Temple's inequality by Wick ordering in two dimensions

(a) A particle in two dimensions has H = −∇² + V with V = x⁴/2 + x²y²/10 − x²y/4 + x² + y² (ħ²/2m = 1). E₀ is its lowest energy. Enclose E₀ from the mean and variance of H in a Gaussian.
(b) As in (a), with V = x⁴/2 + x²y²/4 − x²y/4 + x² + y².
(c) As in (a), with V = x⁴/2 + x²y² − x²y/4 + x² + y².

Bounds are rounded outwards (lower ones down, upper ones up), and energy variances are rounded up. Gaps and percentages come from the rounded numbers as printed.

(a) The ground state is unchanged by every reversal of coordinates that keeps V; let E₁ be the next such level. With V₀ = x² + y²,
  V − V₀ = (1/2)(x² − 1/2)² + (1/10)(xy − 5x/4)² + 11x²/32 − 1/8
V₀'s first such excited state is the one that grows as y times its Gaussian, at 1 + 1 + 2 = 4, so E₁ ≥ 4 − 1/8 = 31/8 = ρ. If E₁ ≥ ρ, then (H − E₀)(H − ρ) ≥ 0, so a state of mean energy η < ρ and variance σ² gives Temple's bounds η − σ²/(ρ − η) ≤ E₀ ≤ η.

If a Gaussian φ² gives x the variance α, the Wick powers :x²: = x² − α, :x³: = x³ − 3αx and :x⁴: = x⁴ − 6αx² + 3α² are orthogonal, with ⟨(:xⁿ:)²⟩ = n!αⁿ. Mixed powers are their products. In them, the constant term of Hφ/φ is η and the rest gives σ².

Take φ = e^(−3x²/4 − y²/2), with variances (1/3, 1/2). Then
  Hφ/φ = x⁴/2 + x²y²/10 − x²y/4 − 5x²/4 + 5/2
    = (1/2):x⁴: + (1/10):x²y²: − (1/4):x²y: − (1/5):x²: + (1/30):y²: − (1/12):y: + 34/15
  σ² = (1/2)²(8/27) + (1/10)²(1/9) + (1/4)²(1/9) + (1/5)²(2/9) + (1/30)²(1/2) + (1/12)²(1/2) ≤ 0.0951
with 78% of that from :x⁴:. So η = 34/15 and E₀ ≥ 34/15 − 0.0951/(31/8 − 34/15) > 2.207.

So 2.207 ≤ E₀ ≤ 2.267, a gap of 2.7% of the zero-point energy. Numerically (uncertified) E₀ ≈ 2.2566. On the same scale the lower bound misses it by 2.2%, and the upper by 0.46%.

(b) With V₀ = x² + y²,
  V − V₀ = (1/2)(x² − 1/2)² + (1/4)(xy − x/2)² + 7x²/16 − 1/8
V₀'s first such excited state is the one that grows as y times its Gaussian, at 1 + 1 + 2 = 4, so E₁ ≥ 4 − 1/8 = 31/8 = ρ.

Take φ = e^(−3x²/4 − y²/2), with variances (1/3, 1/2). Then
  Hφ/φ = x⁴/2 + x²y²/4 − x²y/4 − 5x²/4 + 5/2
    = (1/2):x⁴: + (1/4):x²y²: − (1/4):x²y: − (1/8):x²: + (1/12):y²: − (1/12):y: + 55/24
  σ² = (1/2)²(8/27) + (1/4)²(1/9) + (1/4)²(1/9) + (1/8)²(2/9) + (1/12)²(1/2) + (1/12)²(1/2) ≤ 0.0984
with 75% of that from :x⁴:. So η = 55/24 and E₀ ≥ 55/24 − 0.0984/(31/8 − 55/24) > 2.229.

So 2.229 ≤ E₀ ≤ 2.292, a gap of 2.8% of the zero-point energy. Numerically (uncertified) E₀ ≈ 2.2818. On the same scale the lower bound misses it by 2.3%, and the upper by 0.45%.

(c) With V₀ = x² + y²,
  V − V₀ = (1/2)(x² − 1/2)² + (xy − x/8)² + 31x²/64 − 1/8
V₀'s first such excited state is the one that grows as y times its Gaussian, at 1 + 1 + 2 = 4, so E₁ ≥ 4 − 1/8 = 31/8 = ρ.

Take φ = e^(−x² − y²/2), with variances (1/4, 1/2). Then
  Hφ/φ = x⁴/2 + x²y² − x²y/4 − 3x² + 3
    = (1/2):x⁴: + :x²y²: − (1/4):x²y: − (7/4):x²: + (1/4):y²: − (1/16):y: + 79/32
  σ² = (1/2)²(3/32) + (1/16) + (1/4)²(1/16) + (7/4)²(1/8) + (1/4)²(1/2) + (1/16)²(1/2) ≤ 0.506
with 76% of that from :x²:. So η = 79/32 and E₀ ≥ 79/32 − 0.506/(31/8 − 79/32) > 2.108.

Take φ = e^(−3x²/4 − 7y²/12), with variances (1/3, 3/7). Then
  Hφ/φ = x⁴/2 + x²y² − x²y/4 − 5x²/4 − 13y²/36 + 8/3
    = (1/2):x⁴: + :x²y²: − (1/4):x²y: + (5/28):x²: − (1/36):y²: − (1/12):y: + 101/42
  σ² = (1/2)²(8/27) + (4/49) + (1/4)²(2/21) + (5/28)²(2/9) + (1/36)²(18/49) + (1/12)²(3/7) ≤ 0.173
with 47% of that from :x²y²:. So η = 101/42 and E₀ ≥ 101/42 − 0.173/(31/8 − 101/42) > 2.287.

So 2.287 ≤ E₀ ≤ 2.405, a gap of 4.9% of the zero-point energy. Numerically (uncertified) E₀ ≈ 2.3920. On the same scale the lower bounds 2.108 and 2.287 miss it by 12% and 4.4%, and the upper bounds 2.469 and 2.405 by 3.2% and 0.54%.